Bound states of a network with six attractive vertices and two leads

The wires are AB, AC, AI, BD, CF, DE, EH, FG, GH, GI, GJ of length 1. Half-infinite leads start at A and E. A continuous ψ has the energy ∫ψ′² + Σαψ(vertex)², with α = −2 at A, C, E and F; α = −1 at D and H; α = 0 at J; α = 1 at B, G and I. Count the levels λ = −κ² below the continuum, and bound them.

Bounds on λ and κ are rounded outwards (lower ones down, upper ones up), and for the supersolution κ coth κℓ is rounded down and κ/sinh κℓ up. Percentages and factors come from the printed bounds, and are rounded up.

For given vertex values, named after the vertices, the least energy is approached with ψ linear on the wires and nearly constant on the leads:

A² + 3B² + D² + 5G² + H² + 3I² + J² − 2AB − 2AC − 2AI − 2BD − 2CF − 2DE − 2EH − 2FG − 2GH − 2GI − 2GJ
= (J − G)² + 3(B − A/3 − D/3)² + (2/3)(D − A/2 − 3E/2)² − (3/2)(E + A/3 + 2H/3)² + (5/3)(H + A/5 − 3G/5)² + 3(I − A/3 − G/3)² + (4/15)(A − 15C/4 − G/2)² − (15/4)(C + 4F/15 + 2G/15)² + (4/15)(F − 13G/4)² + (1/4)G².

With two negative squares, there are exactly two negative levels.

Cutting every wire at its midpoint lowers all levels, and forcing ψ = 0 at a vertex's neighbours raises the lowest. Either way, each attractive vertex is left at the centre of a star, whose κ solves one equation.

vertex | cut star | pinned star
A | κ[1 + 3 tanh(κ/2)] = 2, κ ≤ 0.889 | unbound: Σ1/ℓ = 3 ≥ 2
C, F | κ[2 tanh(κ/2)] = 2, κ ≤ 1.544 | unbound: Σ1/ℓ = 2 ≥ 2
D, H | κ[2 tanh(κ/2)] = 1, κ ≤ 1.044 | unbound: Σ1/ℓ = 2 ≥ 1
E | κ[1 + 2 tanh(κ/2)] = 2, κ ≤ 1.028 | unbound: Σ1/ℓ = 2 ≥ 2

So λ₁ ≥ −2.39. No pinned star binds, though the network does.

For given vertex values, the least energy plus κ²∫ψ² is a quadratic form. Its matrix Q has the diagonal α + κ×(leads) + Σκ coth κℓ and the off-diagonals −κ/sinh κℓ. At κ = 1.25, (κ coth κℓ, κ/sinh κℓ) is (1.473, 0.781) for ℓ = 1. Rounded down and applied to (13, 4, 51, 3, 3, 48, 7, 5, 4, 4), Q gives

A: 3.669×13 − 0.781×(4 + 51 + 4) = 1.618
B: 3.946×4 − 0.781×(13 + 3) = 3.288
C: 0.946×51 − 0.781×(13 + 48) = 0.605
D: 1.946×3 − 0.781×(4 + 3) = 0.371
E: 2.196×3 − 0.781×(3 + 5) = 0.34
F: 0.946×48 − 0.781×(51 + 7) = 0.11
G: 6.892×7 − 0.781×(48 + 5 + 4 + 4) = 0.603
H: 1.946×5 − 0.781×(3 + 7) = 1.92
I: 3.946×4 − 0.781×(13 + 7) = 0.164
J: 1.473×4 − 0.781×7 = 0.425

Such a positive vector with no negative row (a supersolution) makes Q positive semidefinite, so λ₁ ≥ −1.5625. In general Q has one negative pivot for each level below −κ². Take the pivots from A to J.

At κ = 1.241 they are 3.64, 3.77, 0.759, 1.77, 1.83, 0.126, 2.01, 1.26, 1.11, 0.255, and at 1.24 the negative one is J's −0.61, so −1.5401 ≤ λ₁ ≤ −1.5376.
At κ = 0.833 they are 2.50, 3.12, 0.090, 1.09, 0.547, −10.1, 5.96, 0.023, 2.18, 0.188, and at 0.832 the negative ones are F's −10 and J's −0.76, so −0.6939 ≤ λ₂ ≤ −0.6922.

Against those upper bounds, κ² of the deepest cut stars overstates the binding energies by at most 56% and a factor of 3.5, and the supersolution, with κ set just above the numerical ground state's, overstates the first by at most 1.7%.

With R the inverse of the zero-energy form's matrix, changing one α by −1/Rᵥᵥ makes that form singular, and a level passes through zero.

vertex | α | Rᵥᵥ | the count becomes
A | −2 | 46 | 3 for α < −93/46 ≈ −2.02
B | 1 | 10 | 3 for α < 9/10 ≈ 0.900
C | −2 | 4 | 3 for α < −9/4
D | −1 | 7 | 3 for α < −8/7 ≈ −1.14
E | −2 | 0 | 2 for every α
F | −2 | 46 | 3 for α < −93/46 ≈ −2.02
G | 1 | 4 | 3 for α < 3/4
H | −1 | 7 | 3 for α < −8/7 ≈ −1.14
I | 1 | 3 | 3 for α < 2/3
J | 0 | 5 | 3 for α < −1/5